Order of two Bloch levels at k = (0, 1/2) in an oblique lattice with plane group p2

A particle in the infinite continuum has H = −∇² + V, with

V = 0.5 C₁ + 0.4 C₂
C₁ = cos x
C₂ = cos y

The coordinates are the phases bᵢ·r of the cell's reciprocal basis, so ∇² = ∂x² + 0.5∂x∂y + 1.5∂y², with energies in units of ħ²b₁²/2m. Reciprocal vectors G = (h, j) have integer entries, and |G|² = h² + 0.5hj + 1.5j².

At Bloch vector k = (0, 1/2), sector A is even under (x, y) → (−x, −y). Sector B is odd under (−x, −y). Bound their lowest levels, E_A and E_B, and Δ = E_B − E_A.

Bounds are rounded outwards (lower ones down, upper ones up). Percentages and bounds on Δ come from the printed numbers.

Term by term, V ≥ v = −(0.5×1 + 0.4×1) = −0.9.

Sector A has symmetrized waves of kinetic energy 0.375, 1.125, 1.625, …, of which six are needed.

function | kinetic energy t | mean square
f₁ = cos(y/2) | 0.375 | 1/2
f₂ = cos(x − y/2) | 1.125 | 1/2
f₃ = cos(x + y/2) | 1.625 | 1/2
f₄ = cos(3y/2) | 3.375 | 1/2
f₅ = cos(x − 3y/2) | 3.625 | 1/2
f₆ = cos(2x − y/2) | 3.875 | 1/2

C₁f₁ = (1/2) f₂ + (1/2) f₃
C₂f₁ = (1/2) f₁ + (1/2) f₄
Vf₁ = 0.2 f₁ + 0.25 f₂ + 0.25 f₃ + 0.2 f₄
C₁f₂ = (1/2) f₁ + (1/2) f₆
C₂f₂ = (1/2) f₃ + (1/2) f₅
Vf₂ = 0.25 f₁ + 0.2 f₃ + 0.2 f₅ + 0.25 f₆

So f₁ has energy θ = 0.375 + 0.2 = 0.575, and squared couplings (after normalization) w₂ = 0.25² = 0.0625, w₃ = 0.25² = 0.0625 and w₄ = 0.2² = 0.04. Orthogonal to f₁ and f₂, H ≥ t + v ≥ 1.625 − 0.9 = 0.725. So E = 0.362 is a lower bound if the Schur complement of H − E on f₁ and f₂ is nonnegative. Each other function lowers that by at most the product of its couplings over t + v − E, which leaves 1/2 × [[a, b], [b, c]], with
a = 0.213 − 0.0625/0.363 − 0.04/2.113 ≥ 0.0218
c = 0.763 − 0.04/0.363 − 0.04/2.363 − 0.0625/2.613 ≥ 0.6119
|b| = |0.25 − 0.05/0.363| ≤ 0.1123
As a > 0 and ac ≥ b², E_A ≥ 0.362. From above, f₁ + u f₂ has energy (0.575 + 0.5 u + 1.125 u²)/(1 + u²), and u = −0.39 gives E_A ≤ 0.479.

Sector B starts at t = 0.375, 1.125, 1.625, …, of which six are needed.

function | t | mean square
g₁ = sin(y/2) | 0.375 | 1/2
g₂ = sin(x − y/2) | 1.125 | 1/2
g₃ = sin(x + y/2) | 1.625 | 1/2
g₄ = sin(3y/2) | 3.375 | 1/2
g₅ = sin(x − 3y/2) | 3.625 | 1/2
g₆ = sin(2x − y/2) | 3.875 | 1/2

C₁g₁ = −(1/2) g₂ + (1/2) g₃
C₂g₁ = −(1/2) g₁ + (1/2) g₄
Vg₁ = −0.2 g₁ − 0.25 g₂ + 0.25 g₃ + 0.2 g₄
C₁g₂ = −(1/2) g₁ + (1/2) g₆
C₂g₂ = (1/2) g₃ + (1/2) g₅
Vg₂ = −0.25 g₁ + 0.2 g₃ + 0.2 g₅ + 0.25 g₆

Here θ = 0.375 − 0.2 = 0.175, and w₂ = 0.25² = 0.0625, w₃ = 0.25² = 0.0625 and w₄ = 0.2² = 0.04. Keeping g₁ and g₂, with E = −0.021 below 1.625 − 0.9:
a = 0.196 − 0.0625/0.746 − 0.04/2.496 ≥ 0.0961
c = 1.146 − 0.04/0.746 − 0.04/2.746 − 0.0625/2.996 ≥ 1.0569
|b| = |−0.25 − 0.05/0.746| ≤ 0.3171
As a > 0 and ac ≥ b², E_B ≥ −0.021. From above, g₁ + u g₂ has energy (0.175 − 0.5 u + 1.125 u²)/(1 + u²), and u = 0.25 gives E_B ≤ 0.114.

So far −0.5 ≤ Δ ≤ −0.248, which already puts B lower. Now let P project on a sector's n functions of least kinetic energy, listed above or not. Ritz's upper bound ignores the rest. Schur's lower bound keeps the couplings to them, but lowers V to −0.9 among them. Aronszajn's lowers W = V + 0.9 ≥ 0 to WP(PWP)⁻¹PW, and also bounds the second level, which Temple's inequality needs.

sector | n | Ritz (upper) | Schur | Aronszajn | Temple | (upper − best lower)/splitting | time
A | 1 | 0.58 | 0.06 | 0.12 | no bound | 117% | 3 ms
A | 3 | 0.455 | 0.432 | 0.432 | 0.373 | 5.8% | 3 ms
A | 7 | 0.43821 | 0.43759 | 0.43761 | 0.43425 | 0.15% | 3 ms
A | 16 | 0.43770701 | 0.43770645 | 0.43770646 | 0.43769774 | 0.00014% | 2 ms
B | 1 | 0.18 | −0.11 | −0.05 | −0.59 | 58% | 2 ms
B | 3 | 0.059 | 0.040 | 0.041 | 0.014 | 4.6% | 3 ms
B | 7 | 0.04511 | 0.04442 | 0.04446 | 0.04240 | 0.17% | 2 ms
B | 16 | 0.04454328 | 0.04454273 | 0.04454274 | 0.04453792 | 0.00014% | 3 ms

Hence −0.39316427 ≤ Δ ≤ −0.39316318, and B is lower. Among all the levels at this k (uncertified), E_A is band 2 and E_B is band 1.

First-order perturbation theory gives Δ = −0.4. Second order gives 0.575 − 0.0625/0.75 − 0.0625/1.25 − 0.04/3 ≈ 0.4283 for A, which is provably too low, by about 2.4% of |Δ|. For B it gives 0.175 − 0.0625/0.75 − 0.0625/1.25 − 0.04/3 ≈ 0.0283, which is provably too low, by about 4.1% of |Δ|.

Against E_B ≈ 0.044543, at n = 7 the Ritz value, 0.045102, is 0.000559 too high and the Schur bound, 0.044427, is 0.000116 too low. The omitted part of the state has mean kinetic energy 5.2 and mean potential −0.04 (uncertified), where the bound assumes −0.9. Giving every omitted function the least of their kinetic energies, 5.125, makes the Schur bound 0.044402, which multiplies its error by 1.2.